Two-electron density-matrix bounds for triplet SeH⁺ at 3 Å, (6e, 5o)

The bond is stretched from 1.49 to 3 Å. H is the Coulomb Hamiltonian of 6 electrons in the 5 natural orbitals of a ³A₂ CASSCF/cc-pVDZ solution, with 14 inner orbitals (7 a₁, 1 a₂, 3 b₁, 3 b₂) kept full. This finite model is defined by its integrals in double precision, and its lower bounds say nothing about the continuum.

Orbitals (C2v labels; main atomic weights):
1 (a₁): Se 4sσ
2 (a₁): σ; Se 4p 58%, H 1s 42%
3 (b₁), 4 (b₂): Se 4pπ
5 (a₁): σ*; H 1s 57%, Se 4p 42%

The determinant Φ with occupations |22110⟩ and unpaired spins up lies at −2399.8540 hartree. E is H's lowest triplet eigenvalue, in millihartree (mEh) from there, and −E will be called the correlation energy. How closely does each positivity condition bound E, and what does it forbid?

Energy bounds are rounded outwards (lower ones down, upper ones up). The gaps and percentages that follow come from the printed numbers, and are rounded up where marked ≤.

⟨H⟩ is linear in the one- and two-electron density matrices (the moments), so its minimum under conditions that every state obeys is a lower bound, here certified in interval arithmetic. The minimizing moments are called the optimum. With annihilators a, occupations n = a†a and their total N, ⟨B†B⟩ ≥ 0 for any linear combination B of monomials aa (D), a†a† (Q) or a†a (G). With S_z = S = 1, the sum rules are ⟨X(N↑ − 4)⟩ = ⟨X(N↓ − 2)⟩ = ⟨XS₊⟩ = 0 for X = 1 or a†a. They fix 6 ↑↑, 8 ↑↓ and 1 ↓↓ electron pairs, and 0, 3 and 3 hole pairs. The 165 distinct moments fill blocks of these sizes.
operators | A₁ | A₂ | B₁ | B₂
D, Q, ΔS_z = 0 | 11 | 2 | 6 | 6
D, Q, ΔS_z = ±1 | 3 | 1 | 3 | 3
G, ΔS_z = 0 | 22 | 4 | 12 | 12
G, ΔS_z = ±1 | 11 | 2 | 6 | 6

H couples Φ by V = 93 mEh to a function with occupations |21111⟩ that lies Δ = 231 above it, so those two alone reach about Δ/2 − √(V² + Δ²/4) = −33. Full CI (12 ³A₂ functions) gives a state Ψ with the leading weights |22110⟩ 0.528, |21111⟩ 0.255, |20112⟩ 0.217 and occupations 2.000, 1.311, 1.000, 1.000, 0.689. With such a weight, Φ may lie well above the Hartree–Fock determinant, which would make relative gaps look smaller. Ψ proves E ≤ −132.3637 and is numerically exact, so a lower bound's gap to that is its own slack.

In the ladder, Pauli caps each spin orbital at one electron. An eigenvalue is the least value of a condition's mean square over B with coefficients of norm 1, and the last column has those below −10⁻⁵ of the next two conditions, at each optimum.
conditions | E ≥ | gap | gap over −E | seconds | eigenvalues
D | −1419 | 1286.6363 | 972% | 0.02 | Q −1.4, G −3.8
D+Pauli | −797 | 664.6363 | 502% | 0.02 | Q −1.0, G −3.1
DQ | −133.106 | 0.7423 | 0.56% | 0.03 | G −0.013
DG | −137.44 | 5.0763 | 3.8% | 0.04 | Q −0.029
DQG | −132.3638 | 0.0001 | ≤ 0.000076% | 0.04 | –

D alone lets orbital 1 [Se 4sσ] hold 2.99 electrons, and Pauli closes 48% of the D gap.

The D+Pauli optimum violates Q, for example on orbitals 1 [Se 4sσ], 2 [σ] and 5 [σ*]. Take B₁ = a†₂↑a†₅↑ and B₂ = a†₁↑a†₂↑.
rounded mean of | Ψ | D+Pauli
B₁†B₁ = (1−n₂↑)(1−n₅↑) = 1 − n₂↑ − n₅↑ + n₂↑n₅↑ | 0.000 | 0.766
B₂†B₂ = (1−n₁↑)(1−n₂↑) = 1 − n₁↑ − n₂↑ + n₁↑n₂↑ | 0.000 | −0.063
B₁†B₂ = (1 − n₂↑)a†₁↑a₅↑ | 0.000 | 1.287
The last column's −0.063 for B₂ is already impossible, and the cross term makes it worse. For B = B₁ − B₂, ⟨B†B⟩ = 0.766 − 0.063 − 2×1.287 = −1.871, against 0.000 in Ψ. In all, Q closes 99.9% of the D+Pauli gap. Imposing this 2×2 block alone gives E ≥ −771, or 3.9% of the gain from Q. All of Q on these 3 orbitals gives E ≥ −648, or 22% of that gain.

The DQ optimum violates G, for example on orbitals 1 [Se 4sσ], 2 [σ], 3 [Se 4pπ] and 5 [σ*]. Take B₁ = a†₅↑a₃↑, B₂ = a†₂↓a₃↓ and B₃ = a†₁↓a₃↓.
rounded mean of | Ψ | DQ
B₁†B₁ = n₃↑(1−n₅↑) = n₃↑ − n₃↑n₅↑ | 0.5914 | 0.5910
B₂†B₂ = (1−n₂↓)n₃↓ = n₃↓ − n₂↓n₃↓ | 0.0638 | 0.0649
B₃†B₃ = (1−n₁↓)n₃↓ = n₃↓ − n₁↓n₃↓ | 0.0000 | 0.0006
B₁†B₂ = a†₃↑a₅↑a†₂↓a₃↓ = a†₂↓a†₃↑a₅↑a₃↓ | −0.1835 | −0.1847
B₁†B₃ = a†₃↑a₅↑a†₁↓a₃↓ = a†₁↓a†₃↑a₅↑a₃↓ | −0.0020 | −0.0098
B₂†B₃ = −n₃↓a†₁↓a₂↓ | 0.0005 | −0.0037
For B = B₁ + 3B₂ + 5B₃, the last column gives ⟨B†B⟩ = 0.5910 + 9×0.0649 + 25×0.0006 − 6×0.1847 − 10×0.0098 − 30×0.0037 = −0.1271, against 0.0596 in Ψ. In all, G closes 99.99% of the DQ gap. Imposing this 3×3 block alone gives E ≥ −133.073, or 4.4% of the gain from G. All of G on these 4 orbitals gives E ≥ −132.4137, or 93% of that gain.

The DG optimum violates Q, for example on orbitals 1 [Se 4sσ], 2 [σ] and 5 [σ*]. Take B₁ = a†₂↑a†₂↓, B₂ = a†₂↓a†₅↑ and B₃ = a†₁↑a†₁↓.
rounded mean of | Ψ | DG
B₁†B₁ = (1−n₂↑)(1−n₂↓) = 1 − n₂↑ − n₂↓ + n₂↑n₂↓ | 0.2170 | 0.2211
B₂†B₂ = (1−n₂↓)(1−n₅↑) = 1 − n₂↓ − n₅↑ + n₂↓n₅↑ | 0.0638 | 0.0618
B₃†B₃ = (1−n₁↑)(1−n₁↓) = 1 − n₁↑ − n₁↓ + n₁↑n₁↓ | 0.0000 | 0.0048
B₁†B₂ = (1 − n₂↓)a†₅↑a₂↑ | 0.1177 | 0.1168
B₁†B₃ = a₂↓a₂↑a†₁↑a†₁↓ = a†₁↑a†₁↓a₂↓a₂↑ | 0.0031 | −0.0012
B₂†B₃ = a₅↑a₂↓a†₁↑a†₁↓ = a†₁↑a†₁↓a₅↑a₂↓ | 0.0017 | 0.0269
For B = B₁ − 2B₂ + 2B₃, the last column gives ⟨B†B⟩ = 0.2211 + 4×0.0618 + 4×0.0048 − 4×0.1168 − 4×0.0012 − 8×0.0269 = −0.1997, against 0.0002 in Ψ. In all, Q closes 99.998% of the DG gap. Imposing this 3×3 block alone gives E ≥ −136.28, or 23% of the gain from Q. All of Q on these 3 orbitals gives E ≥ −135.36, or 41% of that gain.

The optima's moments, here and above, are uncertified. In this selection, n with no arrow counts both spins, and S is an orbital's spin.
rounded mean of | Ψ | DQG | DQ
n₁ | 2.000 | 2.000 | 1.998
n₂ | 1.311 | 1.311 | 1.311
n₃, n₄ | 1.000 | 1.000 | 1.000
n₅ | 0.689 | 0.689 | 0.691
a†₅↑a†₅↓a₂↓a₂↑ | −0.338 | −0.338 | −0.335
a†₅↑a†₅↓a₁↓a₁↑ | −0.005 | −0.005 | −0.015
S₃·S₄ | 0.250 | 0.250 | 0.250
S₂·S₃ | −0.064 | −0.064 | −0.064

So −132.3638 ≤ E ≤ −132.3637.